Delsarte–Yudin bounds for 92 pure states on ℂP² with the Riesz repulsion 1/r⁶

N = 92 pure states of a system with 3 levels act as classical particles. Unit vectors x and y have the distance r = √(1 − |⟨x,y⟩|²). The energy E sums 1/r⁶ over all 4186 pairs, and E₀ is its minimum.

Bounds are rounded outwards (lower ones down, upper ones up). Gaps come from the printed bounds.

With t = |⟨x,y⟩|², a pair has f(t) = 1/(1 − t)³. The zonal polynomials of ℂP² are P₁ = (3t − 1)/2, P₂ = (10t² − 8t + 1)/3, P₃ = (35t³ − 45t² + 15t − 1)/4, P₄ = (126t⁴ − 224t³ + 126t² − 24t + 1)/5, P₅ = (462t⁵ − 1050t⁴ + 840t³ − 280t² + 35t − 1)/6, P₆ = (1716t⁶ − 4752t⁵ + 4950t⁴ − 2400t³ + 540t² − 48t + 1)/7, … By the addition theorem, each structure factor S_k = 1 + (1/46) Σ_pairs P_k(t) is a sum of squares. For h = Σ c_k P_k,
E = 4232 c₀ − 46 h(1) + Σ_pairs (f − h) + 46 Σ_(k≥1) c_k S_k,
so E₀ ≥ 4232 c₀ − 46 h(1) if h ≤ f and c₁, c₂, … ≥ 0.

Where should h touch f? The uniform moments are ⟨t^j⟩ = 1/3, 1/6, 1/10, 1/15, 1/21, 1/28, … If S₁ to S_m vanished, a particle's 91 partners would have Σ t^j = 92⟨t^j⟩ − 1 = 89/3, 43/3, 41/5, 77/15, 71/21, 16/7, … up to j = m. Rule m, the Gauss or Radau quadrature for these sums, puts w partners at each root t of a polynomial. As f's derivatives are nonnegative, its Hermite interpolant there is an h ≤ f. Each has c_k ≥ 0, and proves E₀ ≥ 46 Σ w f. The last column is the rule's own 1 + Σ w P_(m+1)(t), which no real configuration can make negative. All entries are calculated from the unrounded t and w.
m | polynomial | t (w) | f(t) | lower bound | S_(m+1)
1 | 273t − 89 | 0.326 (91) | 3.266 | 13672 | −16
2 | t(89t − 43) | 0 (29.6), 0.483 (61.4) | 1.000, 7.243 | 21818 | −11
3 | 415t² − 314t + 37 | 0.146 (55.74), 0.611 (35.26) | 1.606, 16.94 | 31586 | −5.2
4 | t(185t² − 170t + 31) | 0 (13.85), 0.251 (52.43), 0.668 (24.72) | 1.000, 2.378, 27.35 | 37479 | −2.9
5 | 245t³ − 270t² + 75t − 4 | 0.070 (30.03), 0.336 (41.34), 0.696 (19.64) | 1.242, 3.424, 35.53 | 40315 | 0.66
At m = 6 the rule needs w = −37 at t = 0. Rule 5 has S₇ = 5.2, S₈ = −1.2, S₉ = −0.45, S₁₀ = 2.1, S₁₁ = 0.72.

For an explicit h of degree 5, round the nodes to 0.1, 0.1, 0.3, 0.3, 0.7, 0.7 (doubled where h is tangent). Calculated unrounded and shown to 4 decimals, f's divided differences are
order 0: 1.3717, 1.3717, 2.9155, 2.9155, 37.037, 37.037
order 1: 4.5725, 7.7185, 12.4948, 85.304, 370.3704
order 2: 15.7304, 23.8812, 182.0229, 712.666
order 3: 40.7542, 263.5695, 1326.6077
order 4: 371.3588, 1771.7304
order 5: 2333.9528
h = 1.3717 + 4.5725(t − 0.1) + 15.7304(t − 0.1)² + 40.7542(t − 0.1)²(t − 0.3) + 371.3588(t − 0.1)²(t − 0.3)² + 2333.9528(t − 0.1)²(t − 0.3)²(t − 0.7)
= −0.1866 + 36.6775t − 338.3914t² + 1564.1504t³ − 3129.5704t⁴ + 2333.9528t⁵
= 14.5583 + 71.5656 P₁ + 128.2323 P₂ + 135.6607 P₃ + 86.3043 P₄ + 30.3111 P₅.
Here f − h = (t − 0.1)²(t − 0.3)²(t − 0.7)² f⁽⁶⁾(ξ)/720 ≥ 0, h(1) = 466.6323 and E₀ ≥ 40145.

Rule 5 violates S₈ ≥ 0. Linear programs go further, with h ≤ f proved in interval arithmetic.
degree | k > 5 held at S_k ≈ 0 | nearest shells t (w) with w ≥ 0.01, uncertified | lower bound | next S_k ≤ −0.002 (k ≤ 20) | seconds
8 | 8 | 0.085 (29.06), 0.344 (39.8), 0.697 (19.35) | 40437 | S₉ = −1.5 | 0.06
9 | 8, 9 | 0.192 (17.53), 0.37 (32.42), 0.7 (18.75) | 40650 | S₁₅ = −0.056 | 0.05
15 | 8, 9, 15 | 0.194 (17.37), 0.37 (32.28), 0.7 (18.75) | 40652 | – | 0.08

The best of 1000 numerical descents has, numerically, 92 inequivalent sites, with t from 0.0002 to 0.771. Its verified energy gives 40652 ≤ E₀ ≤ 42009. Relative to the upper bound, the gap is 67% at degree 1, 48% at 2, 25% at 3, 11% at 4, 4.0% at 5, 3.7% at 8, 3.2% at 9 and 3.2% at 15.

Of the remaining gap of 1357, Σ (f − h) supplies 68.1% (all shares are uncertified, and from unrounded values). Here the trial's pairs are assigned to the relaxed optimum's nearest shell in t:
r | partners, relaxed | partners, trial | share of gap
0.548 | 18.7 | 18.93 | 54.1%
0.794 | 32.3 | 29.7 | 11.9%
0.898 | 17.4 | 18.72 | 0.6%
0.960 | 1.70 | 10.52 | 0.1%
0.974 | 20.9 | 13.13 | 1.4%
The S_k supply 31.9%, with 1.4% from those that the next table leaves out. Forbidding P_k at degree 15 adds the last column to the relative gap. A 0 means zero within the solvers' tolerance.
k | c_k | relaxed S_k | trial S_k | share of gap | loss
1 | 71.2 | 0 | 0.00032 | 0.1% | 82%
2 | 127 | 0 | 0.0028 | 1.2% | 59%
3 | 132 | 0 | 0.0036 | 1.6% | 40%
4 | 86.2 | 0 | 0.014 | 4.2% | 19%
5 | 29.8 | 0 | 0.071 | 7.1% | 6.9%
6 | 0 | 1.1 | 1.7 | 0% | 0
7 | 0 | 3.8 | 2.4 | 0% | 0
8 | 5.32 | 0 | 0.58 | 10.4% | 0.47%
9 | 4.22 | 0 | 0.41 | 5.9% | 0.51%

No slack term can exceed the gap, so a ground state has every r ≥ 0.29 (by interval bounds on the last f − h; the trial's least is 0.478) and S₁ ≤ 1357/(46c₁) ≤ 0.42.